Certifying the spin gap of an eight-site piece of the triangular lattice in the Hubbard model

The sites, with one orbital each, lie on a triangular grid:

   1   2
 3   4   5   6
       7   8

The 13 nearest-neighbour bonds are 1–2, 3–4–5–6, 7–8, 1–3, 1–4, 2–4, 2–5, 4–7, 5–7, 5–8 and 6–8. The Hamiltonian is H = −t Σ hᵢⱼ + U Σ nᵢ↑nᵢ↓, where hᵢⱼ = Σσ (c†ᵢσ cⱼσ + h.c.) hops along a bond. Here t = 1 and U = 2, so energies are in units of t.

For four electrons in this finite lattice model, E(S) is the lowest energy with total spin S. Which spin lies lowest, and by how much?

Bounds are rounded outwards (lower ones down, upper ones up). Gaps and percentages come from the rounded numbers.

The one-electron levels are −3.549, −1.956, −0.209, −0.182, 0.800, 1.338, 1.827 and 1.931, so four free electrons close a shell below a gap of 1.747. Site by site, the frontier orbitals are (0.46, 0.24, 0.38, 0.29, −0.29, −0.38, −0.24, −0.46) at −1.956 and (0.12, 0.57, −0.35, −0.19, 0.19, 0.35, −0.57, −0.12) at −0.209.

S | multiplets | free electrons | E(S) ≤ (numerical eigenvector)
0 | 336 | −11.01 | −10.140
1 | 378 | −9.26 | −8.657
2 | 70 | −5.90 | −5.896

The trial states suggest Δ = E(1) − E(0) ≈ 1.483, but a positive lower bound on Δ needs a lower bound on E(1) above −10.140. We minimize ⟨H⟩ over moments for which ⟨A†B⟩ is a positive semidefinite matrix, and verify the dual solution in interval arithmetic. The sector enters as ⟨A†Z⟩ = 0 for Z = Σnᵢ − 4 and the total Sᶻ − S and S⁺, which annihilate a multiplet's top state. Operators that lead to an impossible sector are set to annihilate the state. Moments are averaged over the symmetry (1↔8, 2↔7, 3↔6, 4↔5). Rung 0 draws A and B from 1, cᵢσ, nᵢ, nᵢ↑nᵢ↓, cᵢ↑cᵢ↓ and the spins Sᵢ, and each later rung adds a family, all together with adjoints, spin-rotated images and i ↔ j.

rung | added | moments | seconds | E(0) ≥ | E(1) ≥ | Δ ≥ | Δ ≤
0 | – | 116 and 208 | 0.06 | −11.011 | −9.264 | 0.876 | 2.354
1 | nᵢ↓cᵢ↑ on the 8 sites | 160 and 296 | 0.09 | −10.223 | −8.854 | 1.286 | 1.566
2 | Sᶻᵢcⱼ↑ + S⁻ᵢcⱼ↓ on the 13 bonds | 443 and 913 | 0.7 | −10.162 | −8.728 | 1.412 | 1.505
3 | Sᶻᵢcₖ↑ + S⁻ᵢcₖ↓ on the 11 pairs i, k two bonds apart | 841 and 1844 | 3.9 | −10.149 | −8.693 | 1.447 | 1.492
4 | c†c and cc on all 28 pairs (the D, Q and G conditions) | 1261 and 2978 | 21 | −10.143 | −8.658 | 1.482 | 1.486

Rung 0 is the first to prove Δ > 0, and the last bracket is 0.27% as wide as the expected gap. For the other spins, a certified diagonalization gives E(2) ≥ −5.897. So the ground state is a singlet, and these bounds put every other spin at least 1.482 higher. Here the sectors are small enough for verified Cholesky factorizations of H − E. With the numerical eigenvectors they give −10.1407 ≤ E(0) ≤ −10.1406 and −8.6571 ≤ E(1) ≤ −8.6570, so 1.4835 ≤ Δ ≤ 1.4837. The differences of each rung's two lower bounds, 1.369, 1.434, 1.456 and 1.485 from rung 1 on, are only estimates. At rung 3, a rotation-invariant mixture with only ⟨S²⟩ ≥ 2 has 841 moments and gives E(1) ≥ −9.804, a loss of 1.111. Keeping Sᶻ = 1 but dropping the condition on S⁺ gives −8.693, with no loss at these digits.

Some uncertified moments at rung 4, beside the symmetry-averaged trial states', are:

moment | S = 0, optimum | S = 0, trial | S = 1, optimum | S = 1, trial
⟨Sᶻ₁⟩ | 0.000 | 0.000 | 0.139 | 0.139
⟨Sᶻ₂⟩ | 0.000 | 0.000 | 0.084 | 0.084
⟨Sᶻ₃⟩ | 0.000 | 0.000 | 0.235 | 0.235
⟨Sᶻ₄⟩ | 0.000 | 0.000 | 0.042 | 0.042
⟨h₁₂⟩ | 0.872 | 0.872 | 0.496 | 0.496
⟨h₁₃⟩ | 0.967 | 0.968 | 0.878 | 0.878
⟨h₁₄⟩ | 1.047 | 1.048 | 0.749 | 0.749
⟨h₂₄⟩ | 0.960 | 0.961 | 0.916 | 0.916
⟨h₂₅⟩ | 0.422 | 0.421 | 0.669 | 0.669
⟨h₃₄⟩ | 0.857 | 0.857 | 0.454 | 0.454
⟨h₄₅⟩ | 0.594 | 0.593 | 0.806 | 0.806
electrons per orbital at −1.956 | 1.966 | 1.967 | 1.000 | 1.000
electrons per orbital at −0.209 | 0.010 | 0.009 | 0.010 | 0.010
electrons per orbital at −0.182 | 0.012 | 0.012 | 0.991 | 0.992
electrons per orbital at 0.800 | 0.011 | 0.011 | 0.007 | 0.007

For other values of U the first rungs give these lower bounds on Δ.

U | E(0) ≤ | E(1) ≤ | difference | rung 1 | rung 2 | rung 3
−8 | −19.580 | −14.577 | 5.003 | 3.896 | 4.296 | 4.477
−2 | −12.310 | −10.184 | 2.126 | 1.879 | 2.003 | 2.047
1 | −10.531 | −8.918 | 1.613 | 1.536 | 1.586 | 1.599
4 | −9.555 | −8.263 | 1.292 | 0.876 | 1.132 | 1.209
8 | −8.859 | −7.794 | 1.065 | 0.377 | 0.789 | 0.906
16 | −8.239 | −7.377 | 0.862 | −0.063 | 0.486 | 0.620